Casimir bounds for Mn₇ as a six-armed star

All 7 sites are Mn²⁺ (s = 5/2). H = Σ J Sᵢ·Sⱼ over 6 bonds (model values, cm⁻¹):
J = 2 on 1–2, 1–3, 1–4, 1–5, 1–6, 1–7
Bound E₀, the lowest of its 279,936 energies, by splitting H into solvable pieces.

Bounds are rounded outwards (lower ones down, upper ones up). Gaps come from the printed bounds.

If H is a sum of pieces, E₀ is at least the sum of their lowest eigenvalues. S(A) sums the spins on the sites A, so S(A)² = Σ s(s+1) + 2Σ Sᵢ·Sⱼ. Two such spins of sizes a and b, coupled to c (written a ⊗ b → c), have S(A)·S(B) = [c(c+1) − a(a+1) − b(b+1)]/2.

Minimizing each bond, E₀ ≥ −6×2×(5/2)×(5/2 + 1) = −105. That would need S₁·S(2…7) = −6×8.75 = −52.5, below its minimum −40.

A star is a site with some of its neighbours. A linear program shares the couplings among stars:
  2 S₁·S(2…7) ≥ −2×(5/2)×(15 + 1) = −80
So E₀ ≥ −80.

Any state's mean energy bounds E₀ from above. A collinear state with 2…7 down satisfies every bond and gives −6×12.5 = −75. In a coupled state Sᵢ acts as gᵢS(A) (projection theorem), with g = 1 at first. Joining A to B adds the energy K times the product S(A)·S(B), where K = Σ J gᵢgⱼ over the bonds between them:
  Align S(2…7) to 15: g = 1/6.
  S₁ with S(2…7), 5/2 ⊗ 15 → 25/2: product (168.75 − 8.75 − 240)/2 = −40, K = 6×2×(1/6) = 2, energy −80.
So E₀ ≤ −80, with S = 25/2.

method | certified E₀ | relative gap to −80.000
6 bonds | ≥ −105.000 | 31%
+ 57 stars | ≥ −80.000 | 0
SDP, ⟨O†O⟩ ≥ 0 for O linear in the spins (2 moments, <0.1 s) | ≥ −105.001 | 31%
SDP, O quadratic (9 moments, <0.1 s) | ≥ −80.0001 | <0.001%
collinear | ≤ −75.000 | 6.3%
coupled | ≤ −80.000 | 0

The bounds meet: E₀ = −80 cm⁻¹ exactly, and the coupled state minimizes every piece of the last split at once.